A Landau-level droplet of seven spin-polarized fermions at L = 50 with Coulomb repulsion: bounds from smaller clusters

Seven spin-polarized fermions in the plane are restricted to one Landau level, with orbitals of angular momentum 0, 1, 2, … and total angular momentum L = 50, which leaves 1,579 states. A pair of relative angular momentum m (odd) has the energy V_m = (2m − 1)!!/(2m)!!, which is 1/r in the lowest level, scaled. Bound the least interaction energy E.

Bounds are rounded outwards (lower ones down, upper ones up), the certificate's constant down, and the first term of each S(x) up. Gaps come from the printed numbers.

The energy is Σ V_m n_m, where n_m ≥ 0 is the mean number of pairs with that m, so conditions on the n_m bound it from below. The m of the 21 pairs sum to 7/2 times the part of L that isn't in the centre of mass, so Σ m n_m ≤ 7·50/2 = 175, a mean m ≤ 25/3. The optimum, on the convex hull of V_m, is n₇ = 7 and n₉ = 14, with V₇ = 429/2048 and V₉ ≈ 0.1855, so E ≥ 7·(429/2048) + 14·0.1855 → 4.06.

The guiding-centre structure factor at wave number √x is a mean square. Averaged over directions, that says S(x) = 3.5 exp(x/2) + Σ n_m L_m(x) ≥ 0, with Laguerre's L_m. With the first term rounded up, that optimum has S(0.4) ≈ 4.28 + 7·(−0.458) + 14·(−0.492) ≈ −5.8. Imposing it at 19 points up to x = 5 gives 4.65, at n₃ ≈ 3.92, n₅ ≈ 9.61, n₁₅ ≈ 5.93 and n₁₇ ≈ 1.55 (rounded afterwards). The rounded certificate is V_m ≥ 0.3545 − 0.0128 m + 0.0832 L_m(0.4) + 0.0441 L_m(0.5) for m = 1, 3, …, 49, so E ≥ 21·0.3545 − 0.0128·175 − 0.0832·4.28 − 0.0441·4.5 ≥ 4.64. The unrounded certificate, which isn't printed, proves the stronger 4.65.

Clusters give another bound. Let e_k(M) be the least energy of k particles with angular momentum M. Any k of the seven have the same energy per pair as the whole, and a mean internal M ≤ 50(k − 1)/6, so the lower convex hull of e_k over all M ≤ 50 bounds that energy. Only M near the mean are listed, but the hull also takes in the others, bounded by diagonalization or by the hull for k − 1.
k = 3, mean M ≤ 50/3: for M = 12 to 21, e₃ ≥ 0.6986, 0.6986, 0.6823, 0.6234, 0.6234, 0.6117, 0.5682, 0.5682, 0.5597, 0.5255. The hull rests on M = 15 and 18, so E ≥ (21/3)·[(4/9)·0.6234 + (5/9)·0.5682] ≥ 4.14.
k = 4, mean M ≤ 25: for M = 20 to 30, e₄ ≥ 1.4423, 1.4038, 1.3289, 1.3289, 1.305, 1.2838, 1.219, 1.219, 1.2018, 1.1857, 1.1322. The hull rests on M = 22 and 26, so E ≥ (21/6)·[(1/4)·1.3289 + (3/4)·1.219] ≥ 4.36.

From above, the best single configuration, in the orbitals 0, 5, 7, 8, 9, 10, 11, has n₁, n₃, …, n₁₅ ≈ 2.60, 3.96, 3.63, 2.11, 1.43, 1.35, 1.59, 1.76 and, from all its unrounded n_m, E ≤ 5.21. Diagonalization gives 1.38, 4.73, 3.69, 2.34, 1.75, 1.55, 1.41, 1.36 and E ≤ 4.93.
bound | largest matrix | E ≥ | gap/4.93 | time
pairs | 1 | 4.06 | 18% | –
pairs and S(x) | 1 | 4.65 | 5.7% | 20 ms
k = 3 | 37 | 4.14 | 16% | 20 ms
k = 4 | 270 | 4.36 | 12% | 0.1 s

For L = 47 to 52, the best of these methods, rerun at each L (reaching k = 6, 5, 4, 4, 4 and 4, with clusters capped at 1,600 states), put E in [4.90, 5.11], [4.75, 5.04], [4.70, 4.97], [4.65, 4.93], [4.61, 4.81], [4.56, 4.81].